Lowest energy at 6 flux quanta per cell in a hexagonal lattice with plane group p3m1

A spinless charge in the infinite plane has H = (−i∇ − A)² + V, with

V = 0.2 C₁ − 0.1 C₂
C₁ = cos(2x − y) + cos(x − 2y) + cos(x + y)
C₂ = sin 2x − sin 2y − sin(2x − 2y)

The coordinates are the phases bᵢ·r of the cell's reciprocal basis, so ∇² = ∂x² + ∂x∂y + ∂y², with energies in units of ħ²b₁²/2m. Reciprocal vectors G = (h, j) have integer entries, and |G|² = h² + hj + j². Lengths are in units of 1/b₁. The field B = curl A is uniform, and B times the cell's area is 2π × 6. Bound the bottom E₀ of the spectrum.

Bounds are rounded outwards (lower ones down, upper ones up) unless marked ≈, and the factors exp(−X/2) and √(1 − exp(−X)) below are rounded up. Percentages come from the printed numbers.

The cell's area is 4π²/√0.75, so B ≈ 0.8269933, and without V the Landau levels are (2n + 1)B. Term by term V ≥ −(0.2×3 + 0.1×3) = −0.9, and subdividing the cell proves V ≥ v = −0.46. Hence E₀ ≥ B + v ≥ 0.366. By the diamagnetic inequality, E₀ is also at least its value with no field, which plane waves put above −0.023. To mix the two, let K = (−i∇ − A)² ≥ B and write H = 0.9K + (0.1K + V). The bracket is at least the bottom of −0.1∇² + V, which plane waves put above −0.156. So E₀ ≥ 0.9B − 0.156 ≥ 0.588, better than either.

Let P project on the lowest Landau level. It turns a wave exp(iG·r) into exp(−X/2) times a unitary, with X = |G|²/2B. These are the waves of V and V²:

wave | G² | sum of coefficients' sizes ≤ | X | exp(−X/2) ≤
C₁ | 3 | 3 | 1.814 | 0.404
C₂ | 4 | 3 | 2.42 | 0.299
C₃ = sin x − sin y − sin(x − y) | 1 | 3 | 0.6046 | 0.740
C₄ = cos 2x + cos 2y + cos(2x − 2y) | 4 | 3 | 2.42 | 0.299
C₅ = sin(3x − 2y) − sin(3x − y) + sin(2x − 3y) − sin(2x + y) − sin(x − 3y) + sin(x + 2y) | 7 | 6 | 4.23 | 0.121
C₆ = cos 3x + cos 3y + cos(3x − 3y) | 9 | 3 | 5.44 | 0.066
C₇ = cos(4x − 2y) + cos(2x − 4y) + cos(2x + 2y) | 12 | 3 | 7.26 | 0.027
C₈ = sin(4x − 3y) − sin(4x − y) + sin(3x − 4y) − sin(3x + y) − sin(x − 4y) + sin(x + 3y) | 13 | 6 | 7.86 | 0.020
C₉ = cos 4x + cos 4y + cos(4x − 4y) | 16 | 3 | 9.67 | 0.008

So ‖PVP‖ ≤ 0.6×0.404 + 0.3×0.299 = 0.3321. Each wave leaks out of the level with amplitude √(1 − exp(−X)), so the squared coupling to higher levels is at most (0.6×0.915 + 0.3×0.955)² ≤ 0.699. It's also at most ‖PV²P‖, and
V² = 0.075 + 0.04 C₁ + 0.04 C₃ − 0.01 C₄ − 0.02 C₅ + 0.04 C₆ + 0.03 C₇ + 0.02 C₈ − 0.005 C₉
makes that at most 0.075 + 0.12×0.404 + 0.12×0.74 + 0.03×0.299 + 0.12×0.121 + 0.12×0.066 + 0.09×0.027 + 0.12×0.02 + 0.015×0.008 ≤ 0.249. The two blocks of H are at least B − 0.3321 ≥ 0.4948 and 3B + v ≥ 2.0209. The 2×2 matrix with that diagonal and squared coupling 0.249 gives E₀ ≥ 0.346, which is no improvement. From above, the level's Gaussian state damps each wave by exp(−X). Centred at (1/3, 2/3)π, where C₁ ≈ −1.00 and C₂ ≈ 2.60, it gives E₀ ≤ 0.772.

The unitaries for (1, 0) and (0, 1) commute up to exp(±2πi × 1/6), so they reduce to 6×6 clock and shift matrices, times phases exp(iθ₁) and exp(iθ₂). Now let P keep N levels. At each θ, Ritz's method gives an upper bound. Any E < (2N + 1)B + v is a lower one if no eigenvalue falls below it on subtracting [PV²P − (PVP)²]/[(2N + 1)B + v − E] (Schur). The best state's energy is stationary in θ, so a grid of half-spacing δ misses it by at most ½Σ|V(G)|(|h| + |j|)²δ² ≈ 3.40δ², an allowance that the lower bounds include.

N | (2N + 1)B + v | E₀ ≥ | E₀ ≤ | width/(B − E₀) | allowance for θ | time
1 | 2.02 | 0.660 | 0.688 | 19% | 0.00032 | 1.9 s
2 | 3.67 | 0.6727 | 0.6816 | 6.0% | 3.6×10⁻⁵ | 1.1 s
4 | 6.98 | 0.6773 | 0.6816 | 2.9% | 3.6×10⁻⁵ | 1.4 s
8 | 13.60 | 0.677742 | 0.677781 | 0.026% | 3.6×10⁻⁵ | 3.1 s

So 0.677742 ≤ E₀ ≤ 0.677781, and the lattice lowers the energy by between 0.149212 and 0.149252. The lowest level's upper bound alone finds 93% of the proved 0.149212. At other fields:

flux quanta | B | E₀ | B − E₀
0 | 0 | [−0.023, −0.022] | [0.022, 0.023]
3 | 0.4135 | [0.304, 0.305] | [0.108, 0.110]
6 | 0.8269933 | [0.677742, 0.677781] | [0.149212, 0.149252]
12 | 1.65399 | [1.432, 1.433] | [0.220, 0.222]